Ground-state bootstrap of coupled anharmonic modes

On the whole of ℝ³, with ħ = 1, H = ½(p_x² + p_y² + p_z²) + V and
  V = x² + 0.5x⁴ + y⁴ − 2z² + z⁴ − 0.5xy + 2xy²z − 0.25yz².
Bound the ground energy E₀ on both sides.

Bounds, including derived ones, are rounded outwards (lower ones down, upper ones up). Widths and growth factors come from the printed numbers.

The partial derivatives of V are
  V_x = 2x³ + 2y²z + 2x − 0.5y
  V_y = 4xyz + 4y³ − 0.25z² − 0.5x
  V_z = 2xy² + 4z³ − 0.5yz − 4z
Stationarity, ⟨[H, O]⟩ = 0, gives
  O = xp_x: ⟨p_x²⟩ = 2⟨x⁴⟩ + 2⟨xy²z⟩ + 2⟨x²⟩ − 0.5⟨xy⟩
  O = yp_y: ⟨p_y²⟩ = 4⟨xy²z⟩ + 4⟨y⁴⟩ − 0.25⟨yz²⟩ − 0.5⟨xy⟩
  O = zp_z: ⟨p_z²⟩ = 2⟨xy²z⟩ + 4⟨z⁴⟩ − 0.5⟨yz²⟩ − 4⟨z²⟩
  O = p_x: 2⟨x³⟩ + 2⟨y²z⟩ + 2⟨x⟩ − 0.5⟨y⟩ = 0
  O = p_y: 4⟨xyz⟩ + 4⟨y³⟩ − 0.25⟨z²⟩ − 0.5⟨x⟩ = 0
So E₀ = ⟨ε⟩, with ε = 1.5x⁴ + 6xy²z + 3y⁴ + 3z⁴ − 0.625yz² + 2x² − xy − 4z².

Every state has ⟨O†O⟩ ≥ 0, and the ground state also has ⟨O†[H, O]⟩ ≥ 0, as O cannot lower its energy. For O = ∂_x + W, with a polynomial W, these are ⟨P⟩ ≥ 0 and ⟨N⟩ ≥ 0, where
  P = xV_x + W² − W_x, N = ½V_xx − 2WV_x + 0.5|∇W|², and likewise in the other variables.

From below:
  O = ∂_x + 0.2 + x − 0.3y + 0.4z − 0.2z²: P₁ = 2x⁴ + 2xy²z + 0.04z⁴ − 0.4xz² + 0.12yz² − 0.16z³ + 3x² − 1.1xy + 0.8xz + 0.09y² − 0.24yz + 0.08z² + 0.4x − 0.12y + 0.16z − 0.96
  O = ∂_y + 0.6 − 0.3x + 0.6y + 0.1z − 0.1x² − 0.1xy + 0.1xz + 0.3y² − 0.5z²: P₂ = 0.01x⁴ + 0.02x³y − 0.02x³z − 0.05x²y² − 0.02x²yz + 0.11x²z² − 0.06xy³ + 4.06xy²z + 0.1xyz² − 0.1xz³ + 4.09y⁴ − 0.3y²z² + 0.25z⁴ + 0.06x³ − 0.06x²y − 0.08x²z − 0.3xy² + 0.1xyz + 0.32xz² + 0.36y³ + 0.06y²z − 0.85yz² − 0.1z³ − 0.03x² − 0.98xy + 0.06xz + 0.72y² + 0.12yz − 0.59z² − 0.26x + 0.12y + 0.12z − 0.24
  O = ∂_z − 0.1 + 0.4x + 0.1y + 0.5z + 0.1x² + 0.1xy + 0.1xz + 0.1y² + 0.1yz: P₃ = 0.01x⁴ + 0.02x³y + 0.02x³z + 0.03x²y² + 0.04x²yz + 0.01x²z² + 0.02xy³ + 2.04xy²z + 0.02xyz² + 0.01y⁴ + 0.02y³z + 0.01y²z² + 4z⁴ + 0.08x³ + 0.1x²y + 0.18x²z + 0.1xy² + 0.2xyz + 0.1xz² + 0.02y³ + 0.12y²z − 0.4yz² + 0.14x² + 0.06xy + 0.38xz − 0.01y² + 0.08yz − 3.75z² − 0.18x − 0.12y − 0.1z − 0.49
  ε − 0.5P₁ − 0.5P₂ − 0.5P₃ = 0.49x⁴ − 0.02x³y + 0.01x²y² − 0.01x²yz − 0.06x²z² + 0.02xy³ + 1.95xy²z − 0.06xyz² + 0.05xz³ + 0.95y⁴ − 0.01y³z + 0.145y²z² + 0.855z⁴ − 0.07x³ − 0.02x²y − 0.05x²z + 0.1xy² − 0.15xyz − 0.01xz² − 0.19y³ − 0.09y²z − 0.06yz² + 0.13z³ + 0.445x² + 0.01xy − 0.62xz − 0.4y² + 0.02yz − 1.87z² + 0.02x + 0.06y − 0.09z + 0.845
This is −0.6 plus a sum of squares, whose exact Gram matrix has size 10.
Hence E₀ ≥ −0.6.

From above:
  O = ∂_x + 3.8x − 0.1y − 0.3z: N₄ = −15.2x⁴ + 0.4x³y + 1.2x³z − 15.2xy²z + 0.4y³z + 1.2y²z² − 12.2x² + 4.2xy + 1.2xz − 0.1y² − 0.3yz + 8.27
  O = ∂_y − 0.1x + 4.6y: N₅ = 0.8x²yz + 0.8xy³ − 36.8xy²z − 36.8y⁴ − 0.05xz² + 2.3yz² − 0.1x² + 4.6xy + 2xz + 6y² + 10.585
  O = ∂_z − 0.3x + 4.9z: N₆ = 1.2x²y² − 19.6xy²z + 2.4xz³ − 39.2z⁴ − 0.3xyz + 4.9yz² − 2.4xz + 45.2z² − 0.25y + 10.05
  −ε − 0.124N₄ − 0.102N₅ − 0.0792N₆ − 0.008V_x − 0.004V_y + 0.008V_z = 0.3848x⁴ − 0.0496x³y − 0.1488x³z − 0.09504x²y² − 0.0816x²yz − 0.0816xy³ + 1.19072xy²z − 0.19008xz³ + 0.7536y⁴ − 0.0496y³z − 0.1488y²z² + 0.10464z⁴ − 0.016x³ + 0.016xy² + 0.00776xyz + 0.0051xz² − 0.016y³ − 0.016y²z + 0.00232yz² + 0.032z³ − 0.477x² + 0.01xy − 0.16272xz − 0.5996y² + 0.0332yz + 0.42116z² − 0.014x + 0.0238y − 0.032z − 2.90111
This is −3.54 plus a sum of squares, whose exact Gram matrix has size 10.
Hence E₀ ≤ 3.54.

Give weight 1 to x, y and z and weight 2 to each momentum. Both conditions, for all O up to a total weight, and stationarity, for products of two such O, form a semidefinite program in the moments. Its least and greatest ⟨H⟩ bound E₀, and its duals are checked exactly. The width between the bounds is relative to the zero-point energy, E₀ − min V ≈ 3.20.

constraints | free moments | lower | upper | width | seconds
⟨V⟩ with position moments only | 34 | −1.8820 | none | — | 0.02
weight 2, without ⟨O†[H, O]⟩ ≥ 0 | 28 | −0.31 | none | — | 0.04
weight 2 (13 operators) | 46 | −0.31 | 3.26 | 1.1 | 0.08
weight 3 (32 operators) | 134 | 1.272 | 1.66 | 0.12 | 1
weight 4 (71 operators) | 263 | 1.32147 | 1.419 | 0.030 | 24

Trial states give E₀ ≤ 1.373 (Hartree product) and E₀ ≤ 1.32243 (24 oscillator states a variable).

With constraints left out at weight 3, each bound's distance from the opposite end of the best interval, [1.32147, 1.32243], grows by the factor in brackets:

restriction | lower | upper
momenta appear in no product | 1.260 (×1.2) | 2.80 (×4.4)
no O above weight 2 mixes three variables | 1.251 (×1.4) | 1.69 (×1.1)
⟨O†O⟩ only without momenta | −1.14 (×49) | 2.43 (×3.3)
no O of weight 3 acts on z | 0.27 (×21) | 1.92 (×1.8)

The same constraints bound other means. The further columns are uncertified.

mean of | certified at weight 3 | a loose optimum at weight 2, without ⟨O†[H, O]⟩ ≥ 0 | Hartree product state
x | [−0.12, 0.17] | 0.030 | 0.0083
y | [0.003, 0.20] | 0.056 | 0.050
z | [−0.7, 0.6] | −0.032 | −0.0070
x² | [0.273, 0.362] | 0.85 | 0.27
y² | [0.28, 0.42] | 0.99 | 0.29
z² | [0.45, 0.90] | 1.48 | 0.58
xy | [0.005, 0.12] | 0.48 | 0.00041
yz | [−0.19, 0.06] | −0.55 | −0.00035
xz | [−0.22, −0.04] | −0.69 | 0 within 10⁻⁴

The covariance of x and y is in [−0.03, 0.15], which leaves its sign open. The variance of x is at least 0.244, so the dipole sum rule makes its polarizability at least 4 × 0.244² ≥ 0.238. The harmonic approximation min V + ½Σω, with min V ≈ −1.882 and ω ≈ 1.26, 4.42, 5.16, gives 3.538, which is provably too high.